Four electrons on a sphere around a monopole

Four electrons move on a continuous sphere of radius R = 1.5 bohr, pierced evenly by three flux quanta (all Landau levels, no Zeeman term). In units of R and ħ²/mR², and with kinetic momenta π, H = Σ½πᵢ² + ΣV over six pairs, with V = 1.5/r along the chord r. E is the lowest level with S = 1, L = 3.

Bounds are rounded outwards (lower ones down, upper ones up). Gaps come from the printed numbers.

Shells l = 3/2, 5/2, 7/2, 9/2, … have energies 0.75, 3.25, 6.75, 11.25, … This symmetry first occurs in the configuration (3/2)⁴, and has 1, 5, 11, 5, 9, 21, 3, … multiplets at kinetic energies 3, 5.5, 8, 9, 10.5, 11.5, 13, … So r ≤ 2 gives E ≥ 3 + 6 × 0.75 = 7.5.

In Legendre polynomials 1/r = ΣPₖ and r = 4/3 − (4/5)P₁ − (4/21)P₂ − (4/45)P₃ − … By exchange symmetry and angular momentum J, that state and the first of some other symmetries have these numbers of pairs.
pair | J | ⟨1/r⟩ = ⟨P₀⟩ + ⟨P₁⟩ + … | ⟨r⟩ | S = 1, L = 3 | S = 1, L = 2 | S = 0, L = 4 | S = 1, L = 1
(3/2)², antisymmetric | 0 | 1 − 3/5 + 1/5 − 1/35 = 4/7 | 16/9 | 1/2 | 1 | 0 | 1/2
(3/2)², antisymmetric | 2 | 1 − 3/25 − 3/25 − 1/175 = 132/175 | 2288/1575 | 7/2 | 3 | 3 | 7/2
(3/2)², symmetric | 1 | 1 − 11/25 + 1/25 + 3/175 = 108/175 | 176/105 | 3/10 | 3/5 | 2/5 | 13/10
(3/2)², symmetric | 3 | 1 + 9/25 + 1/25 + 1/1225 = 1716/1225 | 2288/2205 | 17/10 | 7/5 | 13/5 | 7/10
For S = 1, L = 3, first order is 3 + 1.5 × (0.2857 + 2.6400 + 0.1851 + 2.3814), so E ≤ 11.239. Bazley's V ≥ Π(ΠV⁻¹Π)⁻¹Π, with Π projecting on this configuration, puts 1/⟨r⟩ for ⟨1/r⟩, giving 3 + 1.5 × (0.2813 + 2.4093 + 0.1790 + 1.6383) ≈ 9.762, but the untouched levels start at 5.5, so only that much is proved.

Projecting V + c on all products under a kinetic cut leaves the others above cut − 6c. For example 1/(V + 1.9) ≈ 0.318 − 0.0916P₁ − 0.0519P₂ − 0.0332P₃ − … Against Rayleigh–Ritz there, relative to the Coulomb shift 7.52:
cut | multiplets | c | lower | upper | gap | time
8 | 6 | 0 | 8.000 | 10.774 | 37% | 30 ms
10.5 | 22 | 0 | 10.234 | 10.616 | 5.1% | 90 ms
14 | 59 | 0.5 | 10.330 | 10.553 | 3.0% | 0.24 s
17.5 | 130 | 1.1 | 10.378 | 10.528 | 2.0% | 0.50 s
22 | 271 | 1.9 | 10.405 | 10.517 | 1.5% | 6.2 s (with set-up for all rows)
At the last cut c = 0 would give 10.373. Altogether 10.405 ≤ E ≤ 10.517. In the trial state's main configurations, the projected (and trial) state has weight 0.881 (0.852) in (3/2)⁴, 0.097 (0.115) in (3/2)³(5/2), 0.016 (0.022) in (3/2)²(5/2)², 0.003 (0.005) in (3/2)²(5/2)(7/2) and 0.002 (0.002) in (3/2)³(7/2), and its pairs average P₁ ≈ −0.137 (−0.144), P₂ ≈ −0.062 (−0.068) and P₃ ≈ −0.007 (−0.011).

The same method encloses those other symmetries' lowest levels.
symmetry | first in | first order | lowest level | against E
S = 1, L = 2 | (3/2)⁴ | 3 + 1.5 × (0.5714 + 2.2629 + 0.3703 + 1.9611) ≈ 10.749 | [10.08, 10.21] | 0.195 to 0.437 below
S = 0, L = 4 | (3/2)⁴ | 3 + 1.5 × (2.2629 + 0.2469 + 3.6421) ≈ 12.228 | [10.98, 11.16] | 0.463 to 0.755 above
S = 1, L = 1 | (3/2)⁴ | 3 + 1.5 × (0.2857 + 2.6400 + 0.8023 + 0.9806) ≈ 10.063 | [9.687, 9.753] | 0.652 to 0.830 below